A spin glass with local fields on the diamond lattice, repeating every 16 sites

The infinite diamond lattice has sites (0,0,0), (1,1,1), repeated with periods (2,2,0), (2,0,2) and (0,2,2), with metric R² = x² + y² + z². Spins σ = ±1 have H = −Σ J σσ′ − Σ η σ, with bonds on the pairs at R² = 3. The couplings have periods (4,4,0), (4,0,4) and (0,4,4). A cell's sites are a (0,0,0), b (2,2,0), c (1,1,1), d (3,3,1), e (2,0,2), f (0,2,2), g (4,2,2), h (2,4,2), i (3,1,3), j (1,3,3), k (5,3,3), l (3,5,3), m (2,2,4), n (4,4,4), o (3,3,5), p (5,5,5). Two letters name a bond, which may cross into the next cell. Unless listed, J = 1 and η = 0.

Sample 1: J = −1 on bk, bl, ek, gp, im, ln; η = 1 on e, h, n; η = −2 on f, m; η = 2 on a, b, d, o.
Sample 2: J = −1 on ei, ek, hl, im; η = 1 on b, h; η = −2 on l; η = 2 on e, f, g, o.
Sample 3: J = −1 on ac, cf; η = 1 on c; η = −2 on d, h; η = 2 on k.
Sample 4: J = −1 on ai, bc, fj, gk, gp; η = −1 on c, k, p; η = 1 on e, o; η = 2 on b, f, g, n.

Bound each sample's ground-state energy per cell, E₀, over all configurations of the infinite lattice.

Per cell, E = −S + 2W, where S is the sum of the strengths |J| and |η|, and W is that sum over the broken (positive) terms. A loop with a negative product of J, or a path [a…b] with a negative product of J and its two end fields, must break one of these terms. If such loops and paths are weighted so that those through each term add to at most its strength, their total weight is at most W. Those tried here repeat no letter, paths have at most 6 terms, and loops must close in the infinite lattice.

Sample 1 has S = 47. Its shortest candidates have 3 terms ([fo], [mo]), and the best weights give W ≥ 2. Breaking fo, mo in every cell would pay for these, but gives [ajf] no break. Allowing up to 4, 5, 6 terms (20, 48, 222 candidates) gives 6, 15/2, 9.
The certificate puts weight 1 on [fo], [mo], [ajm], [acf], [blh], [ekn], [bkgd], adhpmi, eigpno. So E₀ ≥ −47 + 2·9 = −29.
Setting σ = −1 only on f, h, j, l, m, p breaks aj, bk, cf, dh, ek, fo, mo, np, h (a single letter is a field), so W = 9 and E₀ = −29. The shortest loops and paths proved 22% of W. A ground state can break terms with spare strength only at zero density, and here these are bc, bd, ce, fj, fl, hj, ln, d.

Sample 2 has S = 44. Its shortest candidates have 3 terms ([bl], [fl]), and the best weights give W ≥ 2. Breaking bl, fl in every cell would pay for these, but gives [bke] no break. Allowing up to 4, 5, 6 terms (9, 31, 109 candidates) gives 5, 5, 6.
The certificate puts weight 1 on [bl], [eig], [ekg], [flh], [lno], acfomi. So E₀ ≥ −44 + 2·6 = −32.
Setting σ = +1 on the whole cell breaks ei, ek, hl, im, l, so W = 6 and E₀ = −32. The shortest loops and paths proved 33% of W. Strength is spare on ad, aj, bc, bd, bk, ce, dg, dh, eo, fj, gp, hj, hp, jm, kn, mp, np, f, o.

Sample 3 has S = 39. Its shortest candidates have 4 terms ([cbd], [dbk], [dgk]), and the best weights give W ≥ 2. Breaking bd, dg in every cell would pay for these, but gives [cblh] no break. Allowing up to 5, 6 terms (11, 43 candidates) gives 3, 4.
The certificate puts weight 1 on [cbd], [dgk], [hpnk], ceimjf. So E₀ ≥ −39 + 2·4 = −31.
Setting σ = +1 only on c breaks bc, ce, k, so W = 4 and E₀ = −31. The shortest loops and paths proved 50% of W. Strength is spare on ac, ad, ai, aj, bk, bl, dh, ek, eo, fl, fo, gi, gp, hj, hl, ln, mo, mp, no, h.

Sample 4 has S = 45. Its shortest candidates have 3 terms ([bk], [ce], [cf], [ek], [kn], [np]), and the best weights give W ≥ 3. Breaking np, c, k in every cell would pay for these, but gives [bkg] no break. Allowing up to 4, 5, 6 terms (19, 69, 189 candidates) gives 6, 13/2, 8.
The certificate puts weight 1 on [cf]; 1/2 on [bk], [kn], [np], [bce], [ekg], [gpn], [gkn], [bdhp], [fjmo], [gpmo], acblhj, adhpmi, adbkei, [blhjf]. So E₀ ≥ −45 + 2·8 = −29.
Setting σ = +1 on the whole cell breaks ai, bc, fj, gk, gp, c, k, p, so W = 8 and E₀ = −29. The shortest loops and paths proved 38% of W. Strength is spare on ac, aj, ce, dg, ei, eo, fl, fo, gi, im, jm, ln, no.

All this took 0.6 s.